Mean-field theory and entanglement in the XY model in a field on an open chain of three sites

Each site has a spin ½ with Pauli matrices X, Y, Z, and a string is a product of these. Is the lowest energy of a product of single-site states also a lower bound on the lowest eigenvalue E₀?
  (a) H = −2X₁X₂ − 2X₂X₃ − 2Y₁Y₂ − 2Y₂Y₃ − Z₁ − Z₂ − Z₃
  (b) H = −X₁X₂ − 2X₂X₃ − 2Y₁Y₂ − Y₂Y₃ − 3X₁ − 3X₂ − 4X₃
  (c) H = −X₁X₂ − X₂X₃ − 3Y₁Y₂ − 3Y₂Y₃ − Z₁ − Z₂ − Z₃

Bounds are rounded outwards (lower ones down, upper ones up). Percentages come from the rounded numbers as printed.

(a) Such a product, with Bloch vectors (xᵢ, yᵢ, zᵢ), has the energy E = −2x₁x₂ − 2x₂x₃ − 2y₁y₂ − 2y₂y₃ − z₁ − z₂ − z₃. Each vector has length at most 1, so with one Lagrange multiplier for each site,
  L = 3(x₁² + y₁² + z₁²) + 4(x₂² + y₂² + z₂²) + 3(x₃² + y₃² + z₃²) ≤ 10,
and completing the squares gives
  2E + L + 11/12 = (1/3)(3x₁ − 2x₂)² + (1/3)(−2x₂ + 3x₃)² + (4/3)x₂² + (1/3)(3y₁ − 2y₂)² + (1/3)(−2y₂ + 3y₃)² + (4/3)y₂² + (1/3)(3z₁ − 1)² + (1/3)(3z₃ − 1)² + (1/4)(4z₂ − 1)².
So every product of single-site states, and every mixture of them, has E ≥ −(10 + 11/12)/2 = −131/24 ≥ −5.4584.

Now allow entanglement, and take the state (unnormalized, with Z = 1 on ↑):
  2|↑↑↓⟩ + 3|↑↓↑⟩ + 2|↓↑↑⟩ on sites 1, 2 and 3, with ⟨Z₁⟩ = ⟨Z₃⟩ = 9/17, ⟨Z₂⟩ = −1/17, ⟨X₁X₂⟩ = ⟨Y₁Y₂⟩ = ⟨X₂X₃⟩ = ⟨Y₂Y₃⟩ = 12/17
This gives ⟨H⟩ = −2·(12/17) − 2·(12/17) − 2·(12/17) − 2·(12/17) − 9/17 + 1/17 − 9/17 = −113/17 ≤ −6.6470. That is 22% deeper than the bound on products. So mean-field theory gives no lower bound, and every ground state is entangled.

On any set of mutually anticommuting strings P, Σ⟨P⟩² ≤ 1, because the operator Σ⟨P⟩P has the mean Σ⟨P⟩² and squares to that same number. These inequalities can be added with weights. The weighted sets
  1 × {X₁X₂, Z₁}
  2 × {X₂X₃, Y₁Y₂, Z₂}
  1 × {X₁X₂, Y₂Y₃, Z₂}
  1 × {Y₂Y₃, Z₃}
add up to 2⟨X₁X₂⟩² + 2⟨X₂X₃⟩² + 2⟨Y₁Y₂⟩² + 2⟨Y₂Y₃⟩² + ⟨Z₁⟩² + 3⟨Z₂⟩² + ⟨Z₃⟩² ≤ 5. By Cauchy–Schwarz, with each squared coupling divided by its coefficient in that sum,
  ⟨H⟩² ≤ 5·(4/2 + 4/2 + 4/2 + 4/2 + 1 + 1/3 + 1) = 155/3,
so all states have ⟨H⟩ ≥ −7.1880.

Hence −7.1880 ≤ E₀ ≤ −6.6470, a gap of 8.1% of the trial energy's depth below the spectrum's mean (at 0). Numerically (uncertified) E₀ ≈ −6.6569, so the lower bound has 98% of the slack.

(b) Here E = −x₁x₂ − 2x₂x₃ − 2y₁y₂ − y₂y₃ − 3x₁ − 3x₂ − 4x₃. With
  L = 4(x₁² + y₁²) + 6(x₂² + y₂²) + 6(x₃² + y₃²) ≤ 16,
we have
  2E + L + 10 = (2y₁ − y₂)² + (1/5)(5y₂ − y₃)² + (29/5)y₃² + (2/3)(−x₂ + 3x₃ − 2)² + (1/4)(4x₁ − x₂ − 3)² + (61/12)(x₂ − 1)².
So every product of single-site states has E ≥ −(16 + 10)/2 = −13.

Now allow entanglement, and take the state:
  4|↑↑↑⟩ + 5|↑↑↓⟩ + 6|↑↓↑⟩ + 5|↑↓↓⟩ + 5|↓↑↑⟩ + 6|↓↑↓⟩ + 5|↓↓↑⟩ + 4|↓↓↓⟩ on sites 1, 2 and 3, with ⟨X₁⟩ = ⟨X₃⟩ = ⟨X₁X₂⟩ = ⟨X₂X₃⟩ = 50/51, ⟨X₂⟩ = 49/51, ⟨Y₁Y₂⟩ = ⟨Y₂Y₃⟩ = 10/51
This gives ⟨H⟩ = −50/51 − 2·(50/51) − 2·(10/51) − 10/51 − 3·(50/51) − 3·(49/51) − 4·(50/51) = −677/51 ≤ −13.2745. That is 2.1% deeper than the bound on products, so the ground state is entangled.

The weighted sets
  3 × {Y₁Y₂, X₁}
  3 × {Y₁Y₂, X₂}
  2 × {X₂X₃, Y₁Y₂}
  1 × {X₁X₂, Y₂Y₃}
  4 × {Y₂Y₃, X₃}
add up to ⟨X₁X₂⟩² + 2⟨X₂X₃⟩² + 8⟨Y₁Y₂⟩² + 5⟨Y₂Y₃⟩² + 3⟨X₁⟩² + 3⟨X₂⟩² + 4⟨X₃⟩² ≤ 13. By Cauchy–Schwarz,
  ⟨H⟩² ≤ 13·(1 + 4/2 + 4/8 + 1/5 + 9/3 + 9/3 + 16/4) = 1781/10,
so all states have ⟨H⟩ ≥ −13.3455.

Hence −13.3455 ≤ E₀ ≤ −13.2745, a gap of 0.53% of the trial energy's depth below the spectrum's mean (at 0). Numerically E₀ ≈ −13.3096, so the lower bound has 51% of the slack.

(c) Here E = −x₁x₂ − x₂x₃ − 3y₁y₂ − 3y₂y₃ − z₁ − z₂ − z₃. With
  L = (7/2)(x₁² + y₁² + z₁²) + 6(x₂² + y₂² + z₂²) + (7/2)(x₃² + y₃² + z₃²) ≤ 13,
we have
  2E + L + 31/42 = (1/6)(6z₂ − 1)² + (1/14)(7x₁ − 2x₂)² + (1/14)(−2x₂ + 7x₃)² + (38/7)x₂² + (1/14)(7y₁ − 6y₂)² + (1/14)(−6y₂ + 7y₃)² + (6/7)y₂² + (1/14)(7z₁ − 2)² + (1/14)(7z₃ − 2)².
So every product of single-site states has E ≥ −(13 + 31/42)/2 = −577/84 ≥ −6.8691.

Now allow entanglement, and take the state:
  3|↑↑↓⟩ + 4|↑↓↑⟩ + 3|↓↑↑⟩ − |↓↓↓⟩ on sites 1, 2 and 3, with ⟨Z₁⟩ = ⟨Z₃⟩ = 3/7, ⟨Z₂⟩ = 1/35, ⟨X₁X₂⟩ = ⟨X₂X₃⟩ = 18/35, ⟨Y₁Y₂⟩ = ⟨Y₂Y₃⟩ = 6/7
This gives ⟨H⟩ = −18/35 − 18/35 − 3·(6/7) − 3·(6/7) − 3/7 − 1/35 − 3/7 = −247/35 ≤ −7.0571. That is 2.7% deeper than the bound on products, so the ground state is entangled.

The weighted sets
  1 × {Y₁Y₂, Z₁}
  1 × {X₂X₃, Y₁Y₂, Z₂}
  1 × {X₁X₂, Y₂Y₃, Z₂}
  1 × {Y₂Y₃, Z₃}
add up to ⟨X₁X₂⟩² + ⟨X₂X₃⟩² + 2⟨Y₁Y₂⟩² + 2⟨Y₂Y₃⟩² + ⟨Z₁⟩² + 2⟨Z₂⟩² + ⟨Z₃⟩² ≤ 4. By Cauchy–Schwarz,
  ⟨H⟩² ≤ 4·(1 + 1 + 9/2 + 9/2 + 1 + 1/2 + 1) = 54,
so all states have ⟨H⟩ ≥ −3√6 ≥ −7.3485.

Hence −7.3485 ≤ E₀ ≤ −7.0571, a gap of 4.1% of the trial energy's depth below the spectrum's mean (at 0). Numerically E₀ ≈ −7.0681, so the lower bound has 96% of the slack.